Seven strictly correlated electrons in a dome-shaped cloud with a Gaussian core

In continuous three-dimensional space, seven electrons have a density ρ that is the sum of a part ∝ exp(−r²), holding 0.5, and a part ∝ (1 − r²/16)³ for r < 4, holding 6.5. Pairs at distance d repel with w = 1/d. V is the least mean repulsion of any plan, a joint distribution of the 7 positions with density ρ.

Bounds on V are rounded outwards (lower ones down, upper ones up), and percentages come from the printed numbers unless stated otherwise.

A first bound uses only ∫r²ρ = 0.5·1.5 + 6.5·(48/11) = 1281/44. As Σ_{i<j} d² = 7Σ|r_i|² − |Σr_i|², the mean d² of the 21 pairs is at most (1/3)·(1281/44) ≈ 9.70, and since w is falling and convex in d², V is at least 21 times w at that d²: V ≥ 6.74.

Upper bounds. The mean number N(r) within r is 1, 2, … at r = 1.09, 1.46, 1.77, 2.06, 2.36, 2.72. Cut ρ into 1400 thin shells of equal weight, deal them into 200 equally likely configurations, optimize each one's angles and rotate it at random. Placing electrons at N(r) = t, 1 + t, 2 + t, … for 0 < t < 1 gives V ≤ 7.5998, the zigzag t, 2 − t, 2 + t, 4 − t, 4 + t, … gives 7.5687, and annealing the deal gives 7.5624 (4 s).

Lower bounds. Suppose w ≥ g = u(r) + u(r′) + Σ_{l≤L} K_l(r, r′) P_l(cos θ) at all radii and mutual angles θ, where each kernel K_l is positive semidefinite. Summed over all pairs and self-pairs, its term is a sum of squared multipole moments, which average at least those of ρ (zero for l > 0). So V ≥ 6∫ρu + ½∬ρρK₀ − ½Σ∫ρK_l(r, r). A semidefinite program finds g in 18 radial splines, and interval arithmetic checks it everywhere, lowering it slightly where needed. Gaps to the best plan are relative to its repulsion:
L | unknowns | V ≥ | gap | time | g at r = r′ = 1.9
0 | 171 | 5.8737 | 22% | 4 s | 0.263
1 | 342 | 7.3875 | 2.3% | 7 s | 0.369 + 0.146 cos θ
2 | 513 | 7.5535 | 0.12% | 7 s | 0.399 + 0.190 cos θ + 0.054 P₂
3 | 684 | 7.5566 | 0.077% | 8 s | 0.406 + 0.202 cos θ + 0.067 P₂ + 0.009 P₃
4 | 855 | no gain | 0.077% | 10 s | 0.406 + 0.202 cos θ + 0.067 P₂ + 0.008 P₃
Terms of g under 0.0005 in size are left out.

So 7.5566 ≤ V ≤ 7.5624. What follows is uncertified. In the best plan, multipole fluctuations account for 33% of the unrounded gap (l = 1), 5% (l = 2) and 13% (l = 3). The rest is any other l, w − g on the plan's pairs, and discretization.

The bound's derivative approximates the Kantorovich potential v = δV/δρ; a trap −v would balance the repulsion. The last three columns are averages over the best plan, for an electron at r and for the count within r:
r | N(r) | ρ | v − v(3.2) | r² × outward force | distance to nearest neighbour | count's variance
0.6 | 0.20 | 0.21 | 1.47 | 0.14 | 2.0 | 0.16
0.89 | 0.60 | 0.18 | 1.34 | 0.41 | 2.0 | 0.24
1.2 | 1.27 | 0.14 | 1.15 | 0.95 | 1.9 | 0.20
1.4 | 1.82 | 0.12 | 1.02 | 1.32 | 2.0 | 0.51
1.6 | 2.45 | 0.10 | 0.891 | 1.71 | 2.0 | 0.58
1.8 | 3.12 | 0.084 | 0.758 | 2.10 | 2.1 | 0.31
2 | 3.81 | 0.069 | 0.630 | 2.49 | 2.2 | 0.16
2.2 | 4.49 | 0.055 | 0.508 | 2.87 | 2.3 | 0.26
2.4 | 5.13 | 0.042 | 0.392 | 3.24 | 2.3 | 0.24
2.6 | 5.70 | 0.031 | 0.283 | 3.57 | 2.4 | 0.54
2.9 | 6.36 | 0.017 | 0.134 | 3.99 | 2.5 | 0.30
3.2 | 6.77 | 0.0074 | 0 | 4.34 | 2.7 | 0.17

How closely the rounded series for g follow w at r = r′ = 1.9 (rounded and not yet lowered, they can slightly exceed it):
θ | w | L = 1 | L = 2 | L = 4
15° | 2.016 | 0.510 | 0.631 | 0.668
30° | 1.017 | 0.495 | 0.597 | 0.625
45° | 0.688 | 0.472 | 0.547 | 0.564
60° | 0.526 | 0.442 | 0.487 | 0.495
75° | 0.432 | 0.407 | 0.427 | 0.429
90° | 0.372 | 0.369 | 0.372 | 0.373
105° | 0.332 | 0.331 | 0.328 | 0.330
120° | 0.304 | 0.296 | 0.297 | 0.300
150° | 0.272 | 0.243 | 0.268 | 0.270
180° | 0.263 | 0.223 | 0.263 | 0.263

Each program's dual is a relaxed pair distribution. In any plan 7 + 2⟨Σ_{i<j} P_l(cos θ)⟩ is a mean square, but these distributions need to keep it nonnegative only for l ≤ L:
l | L = 1 | L = 2 | L = 4 | plan
1 | 0.2 | 0.2 | 0.3 | 0.4
2 | −11 | 0.4 | 0.4 | 0.4
3 | 15 | −3 | 0.5 | 0.9
4 | 16 | 25 | 21 | 18
5 | −1.0 | 0.2 | 1.3 | 4
6 | 2.9 | 9 | 10 | 6

Some of the plan's configurations, as radii and angles from the outermost, with their repulsion before rounding:
2.6 at 0°, 2.5 at 100°, 2.2 at 94°, 2.0 at 90°, 1.7 at 86°, 1.7 at 175°, 0.47 at 49°: repulsion 7.62
2.8 at 0°, 2.6 at 108°, 2.2 at 96°, 1.9 at 89°, 1.6 at 81°, 1.4 at 171°, 0.69 at 50°: repulsion 7.59
2.9 at 0°, 2.7 at 116°, 2.1 at 92°, 2.1 at 92°, 1.4 at 75°, 1.3 at 168°, 0.83 at 54°: repulsion 7.56
3.2 at 0°, 2.6 at 118°, 2.2 at 99°, 1.9 at 87°, 1.5 at 73°, 1.2 at 167°, 0.95 at 50°: repulsion 7.52
3.7 at 0°, 2.4 at 116°, 2.3 at 107°, 1.7 at 81°, 1.6 at 73°, 1.1 at 164°, 1.0 at 46°: repulsion 7.45